10 to 70 fermions held together by a power-law potential

N identical fermions move in the three-dimensional continuum at zero total momentum, with H = Σpᵢ²/2m + Σv(rᵢⱼ) over all pairs and v(r) = r⁶. Units are ħ = m = 1. They have two spin states. Bound the bottom E of the spectrum when these hold 5 + 5, 7 + 7 or 35 + 35 particles.

Bounds are rounded outwards (lower ones down, upper ones up), with each boson energy in the summary rounded up. Gaps come from the printed numbers.

Pairs. At zero total momentum H is the sum over pairs of ap² + v with a = 2/N (Hall–Post), so an even pair is above that operator's lowest even level, and an odd pair above its lowest odd one. Even pairs outnumber odd ones by at most Σ(column − row) over the Young diagram whose columns are the spin populations.
Stars. H is also half the sum, over each choice of a central particle, of the others moving independently around it in ap² + v with a = 1/(N − 1) (Lévy-Leblond). They must fill its levels by Pauli's rule. Let Fₙ be the sum of the lowest n states; labels such as 1p count the levels within a partial wave. A spin state with n particles then contributes [(N − n)Fₙ + nFₙ₋₁]/2.
Upper bounds come from determinants of oscillator orbitals, the lowest being exp(−r²/2s), filled in the order x, y, z, xx, xy, xz, yy, …. With Q quanta, their internal kinetic energy is (Q + (3/2)(N − 1))/2s, and their potential energy is a sum of Talmi integrals Iₖ, the means of v in the densities r²ᵏ exp(−r²/2s). As v is convex in r², any tangent α + λr² lies below it, and that solvable problem bounds E from the same side (envelope theory).

N = 5 + 5. At a = 1/5 the even and odd levels are at least 1.297 and 2.531. The diagram gives −15, so at least 30 of the 45 pairs are odd, and E ≥ 15 × 1.297 + 30 × 2.531 ≥ 95.3. At a = 1/9 the lowest states are at or above 0.834 (1s), 1.629 (1p ×3) and 2.570 (1d ×5), so E ≥ 5 F₅ + 5 F₄ = 5 × 8.291 + 5 × 5.721 ≥ 70.0. The determinant has Q = 10 and ⟨H⟩ = 11.75/s + (689/64)I₀ + (429/16)I₁ + (23/32)I₂ + (81/16)I₃ + (105/64)I₄. At s = 0.118, I₀, I₁, … ≈ 0.1725, 0.5176, 1.139, 2.115, 3.524, so ⟨H⟩ ≈ 99.58 + 33.04 and E ≤ 132.7. The tangent at r = 0.907 has α ≈ −1.113 and λ ≈ 2.030, so E ≥ 45α + 23.5√(20λ) ≥ 99.6.

N = 7 + 7. At a = 1/7 the even and odd levels are at least 1.008 and 1.967. The diagram gives −35, so at least 63 of the 91 pairs are odd, and E ≥ 28 × 1.008 + 63 × 1.967 ≥ 152.1. At a = 1/13 the lowest states are at or above 0.633 (1s), 1.236 (1p ×3) and 1.950 (1d ×5), so E ≥ 7 F₇ + 7 F₆ = 7 × 10.191 + 7 × 8.241 ≥ 129.0. The determinant has Q = 18 and ⟨H⟩ = 18.75/s + (1129/64)I₀ + (821/16)I₁ − (113/32)I₂ + (329/16)I₃ + (321/64)I₄. At s = 0.104, I₀, I₁, … ≈ 0.1181, 0.3543, 0.7795, 1.448, 2.413, so ⟨H⟩ ≈ 180.3 + 59.4 and E ≤ 239.7. The tangent at r = 0.891 has α ≈ −1.001 and λ ≈ 1.891, so E ≥ 91α + 37.5√(28λ) ≥ 181.7.

N = 35 + 35. At a = 1/35 the even and odd levels are at least 0.3015 and 0.5883. The diagram gives −1155, so at least 1785 of the 2415 pairs are odd, and E ≥ 630 × 0.3015 + 1785 × 0.5883 ≥ 1240. At a = 1/69 the lowest states are at or above 0.1812 (1s), 0.3536 (1p ×3), 0.5578 (1d ×5), 0.6238 (2s), 0.7895 (1f ×7), 0.8884 (2p ×3), 1.0459 (1g ×9), 1.1728 (2d ×5) and 1.2238 (3s), so E ≥ 35 F₃₅ + 35 F₃₄ = 35 × 29.3474 + 35 × 28.1236 ≥ 2011. The determinant has Q = 210 and ⟨H⟩ ≈ 156.75/s + (5.260×10⁶) s³. At s = 0.0561, ⟨H⟩ ≈ 2794 + 929 and E ≤ 3723. The tangent at r = 0.817 has α ≈ −0.5948 and λ ≈ 1.337, so E ≥ 2415α + 313.5√(140λ) ≥ 2852.

Summary. The first bound puts every pair in the even level. The gap is between the best lower bound and the upper one, relative to the trial state's kinetic energy.
N | no Pauli rule | parity | stars | envelope | upper bound | gap
5 + 5 | 58.3 | 95.3 | 70.0 | 99.6 | 132.7 | 33% (envelope)
7 + 7 | 91.7 | 152.1 | 129.0 | 181.7 | 239.7 | 32% (envelope)
35 + 35 | 728 | 1240 | 2011 | 2852 | 3723 | 31% (envelope)
Subtracting the energy of a Gaussian state of as many bosons proves that antisymmetry costs at least 99.6 − 61.0 = 38.6 for N = 10, 181.7 − 95.8 = 85.9 for N = 14 and 2852 − 760 = 2092 for N = 70.